Weighted Anderson clusters for a spin-½ Heisenberg strip with five sites and two squares per cell

Each cell n ∈ ℤ has spins aₙ, bₙ, cₙ, dₙ and fₙ of length ½ (ħ = 1), and

H = Σₙ [2 (aₙ·bₙ + aₙ·cₙ + bₙ·dₙ) − bₙ·fₙ − fₙ·bₙ₊₁ + cₙ·dₙ + dₙ·bₙ₊₁].

Bound the ground-state energy per cell, e, by sharing each coupling among its copies in a finite cluster, equally and then optimally.

Gaps and percentage ranges come from the printed, rounded bounds, and the ranges are rounded outwards (lower ends down, upper ends up).

If the translates of K add up to H, then e is at least K's lowest level. All bounds are verified and rounded outwards. On the consecutive sites a₁, b₁, c₁, d₁, f₁, a₂, b₂ (written a₁…b₂), equal shares give

K = a₁·b₁ + a₂·b₂ + 2 (a₁·c₁ + b₁·d₁) − b₁·f₁ − f₁·b₂ + c₁·d₁ + d₁·b₂.

The sectors of K begin at −4.282 for total spin ½ (14 multiplets), −3.502 for 3/2 (14), −1.613 for 5/2 (6) and 1.5 for 7/2 (1). So e ≥ −4.282.

The lowest multiplet has ⟨a₁·b₁⟩ = −0.24 and ⟨a₂·b₂⟩ = −0.64. To first order, moving part of a positive coupling to a copy with a higher mean raises the level. Optimizing and rounding gives

K = 2 a₁·b₁ + 2 a₁·c₁ + 2 b₁·d₁ − b₁·f₁ − f₁·b₂ + c₁·d₁ + d₁·b₂.

The sectors of K begin at −4.0294 for total spin ½, −4.0294 for 3/2, −2.083 for 5/2 and 1.5 for 7/2. So e ≥ −4.030. These shares leave a₂ out altogether.

Matrix-product states of bond dimension χ give e ≤ −3.320 (χ = 2), −3.781 (χ = 4), −3.815 (χ = 8) and −3.816 (χ = 16 to 48). For 13 of the 32 clusters tried, picked by their results, the table has the lower bound with equal shares, that level's total spin, and the bound with optimized shares. A gap is the distance to −3.816 as a fraction of |e| ≈ 3.816.

cluster | spins | states | equal shares | total spin | gap | optimized | gap | time
d₁…f₂ | 7 | 128 | −3.970 | ½ | 4.0% | −3.970 | 4.0% | 0.02 s
f₁…b₃ | 8 | 256 | −4.241 | 1 | 11% | −3.915 | 2.6% | 0.03 s
b₁…f₂ | 9 | 512 | −3.927 | 3/2 | 2.9% | −3.880 | 1.7% | 0.06 s
a₁…f₂ | 10 | 1024 | −3.900 | 1 | 2.2% | −3.869 | 1.4% | 0.09 s
b₁…b₃ | 11 | 2048 | −4.263 | 3/2 | 12% | −3.849 | 0.86% | 0.3 s
f₁…f₃ | 11 | 2048 | −3.870 | 3/2 | 1.4% | −3.860 | 1.2% | 0.2 s
a₁…b₃ | 12 | 4096 | −4.095 | 1 | 7.3% | −3.841 | 0.66% | 0.7 s
b₁…c₃ | 12 | 4096 | −3.957 | 2 | 3.7% | −3.849 | 0.86% | 0.7 s
c₁…d₃ | 12 | 4096 | −3.987 | 1 | 4.5% | −3.875 | 1.5% | 0.5 s
d₁…f₃ | 12 | 4096 | −3.896 | 1 | 2.1% | −3.858 | 1.1% | 0.4 s
f₁…a₄ | 12 | 4096 | −3.870 | degenerate | 1.4% | −3.860 | 1.2% | 0.4 s
f₁…b₄ | 13 | 8192 | −4.075 | 3/2 | 6.8% | −3.836 | 0.52% | 1 s
d₁…b₄ | 14 | 16384 | −4.101 | 1 | 7.5% | −3.836 | 0.52% | 8 s

So −3.836 ≤ e ≤ −3.816. The lower bound comes from the row f₁…b₄, by a separate certificate that is not printed. The cluster c₁…d₃, which cuts a₁·c₁, b₁·d₁, b₁·f₁ on the left and b₃·f₃, d₃·b₄ on the right, leaves an optimized gap of 0.059, which is 2.4 times the 0.025 of a₁…b₃, which cuts f₀·b₁, d₀·b₁ on the left and a₃·c₃, b₃·d₃, b₃·f₃ on the right. On b₁…b₃ optimizing gains 0.414. With the rest kept equal, reweighting aₙ·bₙ and bₙ·dₙ alone recovers 74% of the unrounded gain; bₙ·fₙ and fₙ·bₙ₊₁ alone, 0.2%; cₙ·dₙ and dₙ·bₙ₊₁ alone, 1% (separate gains need not add up).

On f₁…b₄, the rounded shares below, listed from left to right, prove e ≥ −3.840. This cluster's −3.836 in the table above uses the shares before rounding. At the optimum, some state of the lowest level gives all copies of a term one mean. The means are uncertified.

term | copies' means at equal shares | new shares | common mean at the optimum | trial state
aₙ·bₙ | −0.29, −0.28, −0.68 | 0.33, 1.67, 0 | −0.358 | −0.359
aₙ·cₙ | −0.65, −0.65 | 0.46, 1.54 | −0.596 | −0.596
bₙ·dₙ | −0.60, −0.57 | 0.49, 1.51 | −0.516 | −0.522
bₙ·fₙ | 0.16, 0.17 | −0.1, −0.9 | 0.176 | 0.171
fₙ·bₙ₊₁ | 0.14, 0.16, 0.16 | −0.29, −0.83, 0.12 | 0.176 | 0.172
cₙ·dₙ | −0.29, −0.28 | 0.37, 0.63 | −0.352 | −0.357
dₙ·bₙ₊₁ | −0.15, −0.19 | 0.69, 0.31 | −0.192 | −0.161

The classical energy is −2.5, so fluctuations deepen it by 52.6 to 53.5%. Linear spin-wave theory gives −3.5642, above [−3.836, −3.816].

With coupling J on cₙ·dₙ and dₙ·bₙ₊₁, the cluster a₁…b₂ has these rounded best shares. The upper bounds use χ ≤ 16.

J | equal-share bound | shares of aₙ·bₙ | e ≥ | e ≤
0.25 | −4.035 | 2, 0 | −3.639 | −3.491
0.5 | −4.100 | 2, 0 | −3.750 | −3.585
1.5 | −4.534 | 2, 0 | −4.372 | −4.100
2 | −4.844 | 1.75, 0.25 | −4.752 | −4.431